He⁺ at 5 bohr from a hard wall, in an electric field of 0.15, m = 1: a lower bound from the local energy, built term by term

An electron moves at distance r from a nucleus of charge 2 fixed at the origin. An electric field of 0.15 is parallel to z. A hard wall confines it to z ≥ −5. E is the lowest level with angular momentum 1 about the z axis. In atomic units
  H = −∇²/2 + V, with V = 3z/20 − 2/r.
A large variational calculation gives E ≈ −0.609204 (computed). The task is to prove a lower bound without a basis set.

The configurations are |z| ≤ r with z ≥ −5. The lowest state is unique and has no nodes beyond those that its symmetry forces, so it is χ times a function of r and z, where χ = x + iy. As ∇²χ = 0, ∇²(χf) = χΔf, where Δf = ∇²f + 2∇χ·∇f/χ. Then
  |∇r|² = 1, |∇z|² = 1, ∇r·∇z = z/r, Δr = 4/r, Δz = 0.

The local energy of φ = χ exp(−S) is
  W = Hφ/φ = V + ΔS/2 − |∇S|²/2.
For any state ψ of this form, integration by parts gives ⟨ψ|H − W|ψ⟩ = ∫|∇ψ − ψ∇φ/φ|²/2 ≥ 0, so E ≥ inf W (Barta's inequality). Here S must be finite inside the region. It may have cusps, but no kink across a surface, which would add a delta function to W. W is concave in the coefficients of S, so optimizing them is a convex problem with one constraint for each configuration, and only a few constraints are active. Adding a multiple of f to S changes W at the rate Δf/2 − ∇S·∇f. It can raise the best bound by at most its coefficient times the sum of these rates, weighted by the active constraints' Lagrange multipliers. Limits are for ε → 0⁺. Where W diverges, the constraint is that its leading coefficient is not negative, and the rates are those of that coefficient. The rates use the printed coefficients. Multipliers and optimized values are only computed. The multipliers add up to 1, apart from those where W diverges, and negligible ones are left out. “Proved” means that W ≥ the bound, with its denominators cleared, was verified rigorously for all configurations by Bernstein subdivision. Proved bounds are rounded down, and the gaps and their percentages come from the bounds and E as printed.

Start with S = αr + βz + γ ln(5 + z), for which
  W = 2(α − 1)/r − α²/2 + 3z/20 − γ/(2(5 + z)²) − (β + γ/(5 + z))²/2 − αz(β + γ/(5 + z))/r.
With γ = −0.6, β = 0.53 and α = 1.01, E ≥ −0.93 is proved, which leaves a gap of 0.32 to the computed E.
At the optimum, the active constraints are:
  (1) r = 1/ε + 3.3, z = −3.3 (far away, at 90° to +z): W → −α²/2 − β²/2 − 10βγ/17 − 50γ²/289 − 50γ/289 − 99/200, multiplier 0.62
  (2) r = 4.3, z = −4.3 (along −z): multiplier 0.24
  (3) r = 0.28, z = 0.28 (along +z): multiplier 0.14
Constraint (1) lies on r = 1/ε − z, where
  W → −α²/2 + 3z/20 − γ/(2(5 + z)²) − (β + γ/(5 + z))²/2.

Each new term comes from a scan of simple ones, with constants sized from the variational wave function. Every candidate in turn is added, with all the coefficients roughly optimized, and one is picked by how much of the gap it closes, with a penalty for a long Δf. The other candidates shown are sampled afterwards, favouring those that gain, but leaving out any that beat it or nearly tie. Pairs of the candidates shown are tried too, though some may be skipped. A pair is kept only if it looks clearly better than those tried that include the term picked and have no tiny coefficient. The search also tries dropping a term that it added earlier, or changing any constant in it. These tries are reported only when they are adopted.

Round 1. About 55 candidates are tried for a term δf, including these:
  f = r² − z², Δf = 8. It makes ε²W → −2δ² at r = 1/ε, z = 0, so δ = 0.
  f = 1/(5 + r + z), Δf = −20/(r(5 + r + z)³).
  f = 1/(2 + r − z), Δf = −8/(r(2 + r − z)³).
  f = ln(3 + r² − z²), Δf = 8/(3 + r² − z²) − 4r²/(3 + r² − z²)² + 4z²/(3 + r² − z²)².
  f = z/(3 + r)², Δf = 6z/(3 + r)⁴ − 12z/(r(3 + r)³).
  f = 1/(5 + r − z), Δf = −20/(r(5 + r − z)³).
With all the coefficients optimized again:
  f | rates at (1), (2), (3) | weighted sum | best δ | bound
  1/(5 + r + z) | 0, −0.019, −0.12 | −0.021 | −2.7 | −0.88
  1/(2 + r − z) | 0, 0.023, −1.8 | −0.25 | −3.5 | −0.69
  ln(3 + r² − z²) | 0, 1.3, 1.3 | 0.49 | 0.26 | −0.88
  z/(3 + r)² | 0, 0.0064, −0.27 | −0.036 | −1.3 | −0.89
  1/(5 + r − z) | 0, 0.014, −0.29 | −0.037 | −17 | −0.66
Keep 1/(5 + r − z), so that S = αr + βz + γ ln(5 + z) + δ/(5 + r − z).
With δ = −17, γ = −0.9, β = 0.92 and α = 0.63, E ≥ −0.661 is proved, which leaves a gap of 0.052.
At the optimum, the active constraints are:
  (1) r = 1.83, z = 0.13 (at 86° to +z): multiplier 0.52
  (2) r = 3.63, z = −3.63 (along −z): multiplier 0.44
  (3) r = 1/ε + 2.6, z = −2.6 (far away, at 90° to +z): W → −α²/2 − β²/2 − 5βγ/12 − 25γ²/288 − 25γ/288 − 39/100, multiplier 0.04
Constraint (2) lies on r = −z, where
  W = 2(1 − α)/z + 3z/20 − γ/(2(5 + z)²) + 2δ/(z(5 − 2z)²) + 4δ/(5 − 2z)³ − (α − β − γ/(5 + z) − 2δ/(5 − 2z)²)²/2.

Round 2. About 50 candidates are tried for a term ηf, including these:
  f = 1/(2 + r − z).
  f = z/(3 + r)².
  f = ln(10 + r² − z²), Δf = 8/(10 + r² − z²) − 4r²/(10 + r² − z²)² + 4z²/(10 + r² − z²)².
  f = z³/(3 + r)³, Δf = 6z/(3 + r)³ − 30z³/(r(3 + r)⁴) + 12z³/(3 + r)⁵.
  f = ln(1 + r), Δf = 4/(r(1 + r)) − 1/(1 + r)².
With all the coefficients optimized again:
  f | rates at (1), (2), (3) | weighted sum | best η | bound
  1/(2 + r − z) | 0.00047, 0.012, 0 | 0.0055 | 1.9 | −0.652
  z/(3 + r)² | −0.019, 0.014, 0 | −0.0037 | −1.1 | −0.656
  ln(10 + r² − z²) | −0.013, 0.4, 0 | 0.17 | 0.15 | −0.645
  z³/(3 + r)³ | 0.0032, 0.079, 0 | 0.036 | 0.71 | −0.643
  ln(1 + r) | −0.042, −0.032, 0 | −0.036 | −0.18 | −0.655
Keep z³/(3 + r)³, so that S = αr + βz + γ ln(5 + z) + δ/(5 + r − z) + ηz³/(3 + r)³.
With η = 0.7, δ = −14, γ = −1, β = 0.87 and α = 0.66, E ≥ −0.645 is proved, which leaves a gap of 0.036.

So far, S = 0.66r + 0.87z − ln(5 + z) − 14/(5 + r − z) + 0.7z³/(3 + r)³
gives E ≥ −0.645. The gap is 11% of the first one.

The search went further. Those steps are left out, as each gained little or was not proved, but they did lead to a better bound. The best one proved is E ≥ −0.64, which leaves a gap of 0.031, and comes from
  S = 0.64r + 0.9z − ln(5 + z) − 15/(5 + r − z) + 0.9z³/(3 + r)³ + 0.026z²/r.